Valence bonds for a Heisenberg magnet on a sawtooth ring of three triangles

Site i has spin sᵢ and spin vector Sᵢ (ħ = 1). Enclose the lowest level E₀ of total spin 0, for
  (a) H = S₁·S₂ + 4S₁·S₃ + S₁·S₅ + 4S₁·S₆ + 5S₂·S₃ + 5S₃·S₄ + 4S₃·S₅ + S₄·S₅ + 4S₅·S₆, with all spins 1/2
  (b) H = S₁·S₂ + S₁·S₃ + S₁·S₅ + S₁·S₆ + S₂·S₃ + S₃·S₄ + S₃·S₅ + S₄·S₅ + S₅·S₆, with all spins 1/2
  (c) H = 2S₁·S₂ + 3S₁·S₃ + 3S₁·S₅ + S₁·S₆ + S₂·S₃ + 2S₃·S₄ + 3S₃·S₅ + S₄·S₅ + 2S₅·S₆, with all spins 1/2
  (d) H = S₁·S₂ + 2S₁·S₃ + 2S₁·S₅ + S₁·S₆ + S₂·S₃ + S₃·S₄ + 2S₃·S₅ + S₄·S₅ + S₅·S₆, with all spins 1/2

Bounds, including those on percentages, are rounded outwards (lower ones down, upper ones up). Percentages come from the rounded numbers as printed.

(a) Let (i j) be the singlet ↑ᵢ↓ⱼ − ↓ᵢ↑ⱼ. A basis is a = (1 2)(3 4)(5 6), b = (1 6)(2 3)(4 5), c = (1 2)(3 6)(4 5), d = (1 4)(2 3)(5 6), e = (1 6)(2 5)(3 4). The operator Tᵢⱼ = ½ − 2Sᵢ·Sⱼ is 1 minus the swap, and crossed bonds reduce by (1 3)(2 4) = (1 2)(3 4) + (1 4)(2 3). It turns a, b, c, d, e into
  T₁₂: 2a, −c, 2c, −a, −a
  T₁₃: a + d, b + c, b + c, a + d, −a − b − c − d
  T₁₅: a + e, b + d, −a − b − d − e, b + d, a + e
  T₁₆: −e, 2b, −b, −b, 2e
  T₂₃: −d, 2b, −b, 2d, −b
  T₃₄: 2a, −e, −a, −a, 2e
  T₃₅: a + c, b + e, a + c, −a − b − c − e, b + e
  T₄₅: −c, 2b, 2c, −b, −b
  T₅₆: 2a, −d, −a, 2d, −a
Here H = 29/4 + K/2 with K = −T₁₂ − 4T₁₃ − T₁₅ − 4T₁₆ − 5T₂₃ − 5T₃₄ − 4T₃₅ − T₄₅ − 4T₅₆, and
  Ka = −29a − 3c + d + 3e
  Kb = −29b − 3c + 3d + e
  Kc = 6a + 6b − 12c + d + e
  Kd = 6a + 8b + 4c − 23d + 4e
  Ke = 8a + 6b + 4c + 4d − 23e

The characteristic polynomial is x⁵ + 116x⁴ + 5238x³ + 114568x² + 1208025x + 4895236 = (x² + 56x + 779)(x³ + 60x² + 1099x + 6284). At x = −31.31 − u, x³ + 60x² + 1099x + 6284 is −(u³ + 33.93u² + 282.7483u + 0.421…), which has no zero for u ≥ 0, and at x = −31.3 it has the other sign, 2.403. The factor x² + 56x + 779 first vanishes at −28 − √5 ≈ −30.24. So the lowest root lies between −31.31 and −31.3. Hence −8.405 ≤ E₀ ≤ −8.4. The best single pairing, (1 2)(3 4)(5 6), has −15/2, so resonance supplies between 10% and 11% of E₀.

(b) Here H = 9/4 + K/2 with K = −T₁₂ − T₁₃ − T₁₅ − T₁₆ − T₂₃ − T₃₄ − T₃₅ − T₄₅ − T₅₆, and
  Ka = −9a
  Kb = −9b
  Kc = 2a + 2b − 6c + d + e
  Kd = 2a + 2b + c − 6d + e
  Ke = 2a + 2b + c + d − 6e

The characteristic polynomial is x⁵ + 36x⁴ + 510x³ + 3544x² + 12033x + 15876 = (x + 4)(x + 7)²(x + 9)². The lowest root is −9. Hence E₀ = −9/4 = −2.25. The best single pairing, (1 6)(2 3)(4 5), has −9/4, and is exact.

(c) Here H = 9/2 + K/2 with K = −2T₁₂ − 3T₁₃ − 3T₁₅ − T₁₆ − T₂₃ − 2T₃₄ − 3T₃₅ − T₄₅ − 2T₅₆, and
  Ka = −21a − 2c − 2d − 2e
  Kb = −15b − c − d − e
  Kc = 4a + 2b − 12c + 3d + 3e
  Kd = 4a + 2b + 3c − 12d + 3e
  Ke = 4a + 2b + 3c + 3d − 12e

The characteristic polynomial is x⁵ + 72x⁴ + 2046x³ + 28656x² + 197505x + 534600 = (x + 9)(x + 15)²(x² + 33x + 264). The lowest root is −33/2 − √33/2 ≈ −19.3723. Hence E₀ = −15/4 − √33/4 ≈ −5.1861. The best single pairing, (1 2)(3 4)(5 6), has −9/2, so resonance supplies about 13% of E₀.

(d) Here H = 3 + K/2 with K = −T₁₂ − 2T₁₃ − 2T₁₅ − T₁₆ − T₂₃ − T₃₄ − 2T₃₅ − T₄₅ − T₅₆, and
  Ka = −12a − c − d − e
  Kb = −12b − c − d − e
  Kc = 2a + 2b − 8c + 2d + 2e
  Kd = 2a + 2b + 2c − 8d + 2e
  Ke = 2a + 2b + 2c + 2d − 8e

The characteristic polynomial is x⁵ + 48x⁴ + 912x³ + 8560x² + 39600x + 72000 = (x + 6)(x + 10)³(x + 12). The lowest root is −12. Hence E₀ = −3. The best single pairing, (1 6)(2 4)(3 5), has −9/4, so resonance supplies about 25% of E₀. An eigenvector is −a + b.